Two-mode Dicke model of 2 + 2 qubits with a diamagnetic term

Qubits with Pauli matrices X, Y, Z form groups of N = 2 and 2, and Σₛ sums over group s. They couple to two untruncated modes through q = a + a†, q′ = b + b† and yₛ = ΣₛXᵢ/√Nₛ. In units of a's quantum,
H = a†a + 4b†b + 0.5Σ₁Zᵢ + 0.75Σ₂Zᵢ + 0.1q² + 0.3qy₁ + 0.25qy₂ − 0.2q′y₁ + 0.4q′y₂.
Enclose the ground energy E over all spin sectors, and ⟨q²⟩.

Bounds and percentage ranges are rounded outwards (lower ends down, upper ends up), and product states' energies are rounded up. Gaps and percentage errors come from the printed numbers.

With |A|² = A†A, a†a = |a − a†|²/4 + q²/4 − 1/2, so the commuting coordinates x = (q, q′, y₁, y₂) have the potential xᵀKx/4, with K = [1.4, 0, 0.6, 0.5; 0, 4, −0.4, 0.8; 0.6, −0.4, 0, 0; 0.5, 0.8, 0, 0]. The qubits' splittings are Δ = 1, 1.5. If each group were an oscillator (Holstein–Primakoff), the squared frequencies would be the eigenvalues of diag(1, 4, 1, 1.5)(K + diag(0, 0, 1, 1.5)), so z⁴ − 20.65z³ + 75.985z² − 87.453z + 26.8224 = 0 and z ≈ 0.484, 1.37, 2.48, 16.3. The unrounded roots estimate E as (Σ√z − 7.5)/2 − 2.5 ≈ −2.50990. A product state with ⟨X⟩ = 0, 0, and each mode in its best Gaussian state, gives E ≤ −2.40839. Ritz's method on 4464 permutation-symmetric states about it gives E ≤ −2.50547, a gain of C ≈ 0.0971.

From below, subtract |A|²/4 for one operator A on each mode and each qubit, as if the ground state were a Gaussian in x.
For a: A = (a − a†) + 1.125q − 0.004q′ + 0.289y₁ + 0.196y₂. Its commutator leaves (1.125 − 1)/2 = 0.0625.
For b: A = 2(b − b†) − 0.008q + 1.99q′ − 0.161y₁ + 0.295y₂. Its commutator leaves (3.98 − 4)/2 = −0.01.
For a qubit of group 1: A = −icY + 1.039(X − y₁/√2) + (0.279q − 0.078q′ + 0.984y₁ − 0.004y₂)/√2. Its own X has the weight 1.039 + (0.984 − 1.039)/2 = 1.0115, so c = 1/1.0115 ≈ 0.98863 makes the commutator supply 0.5Z. In the sum over the group, Σ(X − y/√N)² = N − y² and its cross terms cancel, so the group costs 2(c² + 1.039²)/4 ≤ 1.02846.
For a qubit of group 2: A = −icY + 1.26(X − y₂/√2) + (0.234q + 0.176q′ − 0.004y₁ + 1.209y₂)/√2. Its own X has the weight 1.26 + (1.209 − 1.26)/2 = 1.2345, so c = 1.5/1.2345 ≈ 1.21507, and the cost is 2(c² + 1.26²)/4 ≤ 1.532.
Let W's rows be the linear forms in x that end each A. What is left of K is
K + diag(0, 0, 1.039², 1.26²) − WᵀW = [0.001714, 0.000998, −0.000013, 0.00007; 0.000998, 0.002824, −0.000998, 0.000638; −0.000013, −0.000998, 0.001807, −0.000377; 0.00007, 0.000638, −0.000377, 0.000462].
That is positive semidefinite, with the nonzero pivots 0.0017, 0.0022, 0.0014, 2.9e-4, so E ≥ 0.0625 − 0.01 − 1.02846 − 1.532 = −2.50796.

With more digits, and with parts of W left out:
restriction | lower bound | gap/C | time
no x in the modes' A (adiabatic) | −5.001 | 26 | 10 ms
W diagonal | −3.300 | 8.2 | 20 ms
no q or q′ in the qubits' A | −2.575 | 0.72 | 20 ms
no y in the modes' A | −2.670 | 1.7 | 10 ms
no restriction | −2.50629 | 0.0084 | 10 ms
The oscillator estimate is too low by 3.7% to 4.6% of C.

Re-optimized squares give H + 0.05q² ≥ −2.4589 and H − 0.05q² ≥ −2.55891. Subtracting E ≤ −2.50547 and dividing shows 0.9314 ≤ ⟨q²⟩ ≤ 1.0688 in the ground state, where a's vacuum has 1.

With one thing changed, and C taken afresh in each row:
change | product state's ⟨X⟩ | its energy | oscillator estimate | E | gap/C
mode–qubit couplings × 0.25 | 0, 0 | −2.4083920 | −2.4141499 | [−2.4141402, −2.4141376] | 4.5e-4
× 0.5 | 0, 0 | −2.408392 | −2.431823 | [−2.431653, −2.431614] | 0.0017
× 0.75 | 0, 0 | −2.40839 | −2.46276 | [−2.46180, −2.46158] | 0.0041
× 1.5 | 0, 0 | −2.4083 | −2.6944 | [−2.6537, −2.6463] | 0.031
× 2 | 0.792, 0.661 | −2.594 | unstable | [−2.961, −2.905] | 0.18
each N × 4 | 0, 0 | −9.90839 | −10.00990 | [−10.00893, −10.00865] | 0.0028
each N × 20 | 0, 0 | −49.908392 | −50.009897 | [−50.009699, −50.009640] | 5.8e-4